Pairing of 4 active neutrons in the orbits above ⁵⁶Ni: quasi-spin bounds

Above a frozen core, the model keeps five levels (p3/2, f5/2, p1/2, g9/2, d5/2) at ε = 0, 0.8, 1.1, 3.5, 6 MeV, with room for Ω = 2, 3, 1, 5, 3 time-reversed pairs. All 4 neutrons are paired (seniority 0). With p_j pairs in level j, and S₊ = Σ S_j₊ creating a pair in any state,
H = 1.6 p₂ + 2.2 p₃ + 7 p₄ + 12 p₅ − G S₊S₋, G = 0.4 MeV.
Bound the lowest energy E in this sector.

Bounds are rounded outwards (lower ones down, upper ones up), and the terms that go into them to the safe side. Gaps come from the printed numbers, unless stated otherwise.

The levels are quasi-spins 1, 3/2, 1/2, 5/2, 3/2, with S_j₊S_j₋ = p_j(Ω_j − p_j + 1). The Fermi sea p = (2, 0, 0, 0, 0) gives E ≤ 0 − 0.4·(2·1) = −0.8. The total quasi-spin is ≤ 7, so its Casimir gives S₊S₋ ≤ 2·13 = 26 and E ≥ 0 − 0.4·26 = −10.4. The state φ that attains 26 fills each level to 1/7, and has energy (1/7)·78 − 10.4 ≤ 0.75.

Schur complement. The state φ draws 2 of 14 places without replacement, so its energy variance is (2·12/13)·[689.52/14 − (78/14)²] ≤ 33.62. Orthogonal to φ the quasi-spin is ≤ 6, so S₊S₋ ≤ 1·12 and H ≥ 0 − 0.4·12 = −4.8. With φ's energy rounded down, the lower root of (0.742 − E)(−4.8 − E) = 33.62 gives E ≥ −8.46.

Cooper pairs as bosons. Since p_j ≥ S_j₊S_j₋/Ω_j, Cauchy–Schwarz shows that each pair has at least the energy z, for any z < 0 with G Σ Ω_j/(2ε_j − z) ≤ 1. At z = −2.465 that sum is 0.4·(2/2.465 + 3/4.065 + 1/4.665 + 5/9.465 + 3/14.465) < 1, so E ≥ 2·(−2.465) ≥ −4.93.

Cauchy–Schwarz. With weights w = 0.3142, 0.3016, 0.0874, 0.2133, 0.0835 of sum 1, S₊S₋ ≤ Σ S_j₊S_j₋/w_j, so H ≥ Σ f_j(p_j) with convex f_j:
f₁ = −(0.4/0.3142) p(3 − p), increments −2.55, 0
f₂ = 1.6 p − (0.4/0.3016) p(4 − p), increments −2.38, 0.27, 2.93
f₃ = 2.2 p − (0.4/0.0874) p(2 − p), increments −2.38
f₄ = 7 p − (0.4/0.2133) p(6 − p), increments −2.38, 1.37, 5.12, 8.88, 12.63
f₅ = 12 p − (0.4/0.0835) p(4 − p), increments −2.37, 7.21, 16.79
The 2 smallest increments end at −2.38 (next: −2.38) and give p = (1, 1, 0, 0, 0), so E ≥ −2.547 − 2.379 + 0 + 0 + 0 ≥ −4.93.

Barta. No off-diagonal element of H is positive, so E is at least the least local energy Hψ/ψ of any ψ > 0. With the amplitude Π x_j^p_j on each placement of the 2 pairs, Hψ/ψ = Σ 2ε_j p_j − G[2 + (Σ p_j/x_j)(Σ (Ω_j − p_j) x_j)]. For x = 1, 0.6062, 0.5274, 0.2603, 0.1703, the five lowest of the 14 fillings p and the highest are
(0, 0, 0, 0, 2): 24 − 0.4·(2 + 11.744·5.8178) ≥ −4.130
(0, 2, 0, 0, 0): 3.2 − 0.4·(2 + 3.2993·4.946) ≥ −4.128
(0, 0, 0, 2, 0): 14 − 0.4·(2 + 7.6835·5.6378) ≥ −4.128
(2, 0, 0, 0, 0): 0 − 0.4·(2 + 2·4.1584) ≥ −4.127
(0, 1, 1, 0, 0): 3.8 − 0.4·(2 + 3.5458·5.0248) ≥ −4.127
(1, 0, 0, 0, 1): 12 − 0.4·(2 + 6.872·4.9881) ≥ −2.512
So E ≥ −4.130.

The projected BCS state (S₁₊ + 0.62 S₂₊ + 0.53 S₃₊ + 0.25 S₄₊ + 0.16 S₅₊)²|0⟩/2! has a squared norm of about 6.04, the t² coefficient of (1 + t)² (1 + 0.3844 t)³ (1 + 0.2809 t) (1 + 0.0625 t)⁵ (1 + 0.0256 t)³. It has ⟨p⟩ ≈ 0.935, 0.657, 0.165, 0.195, 0.0483 and, from unrounded values, Σ 2ε_j⟨p_j⟩ ≤ 3.35605 and ⟨S₊S₋⟩ ≥ 18.15143, so E ≤ 3.35605 − 0.4·18.15143 ≤ −3.9045. Barta's least and greatest local energies Hψ/ψ for a converged ψ > 0 (14 components, 20 ms) give −3.9092 ≤ E ≤ −3.9091, with ⟨p⟩ ≈ 0.943, 0.654, 0.167, 0.190, 0.0467. That upper bound is a gain of 3.1091 MeV on the sea, of which this projected state misses 0.15%.

The column G = 0.4 gives the gap from each lower bound above to −3.9091, as a share of that gain. The other two use their own gains, and retuned, unrounded bounds.
method | G = 0.1 | G = 0.4 | G = 1.6 | time
Casimir | 2388% | 209% | 34% | <1 ms
Schur | 3737% | 146% | 3.5% | <1 ms
bosons | 32% | 33% | 12% | 0.1 s
Cauchy–Schwarz | 1.8% | 33% | 12% | 50 ms
Barta | 71% | 7.1% | 0.37% | 20 ms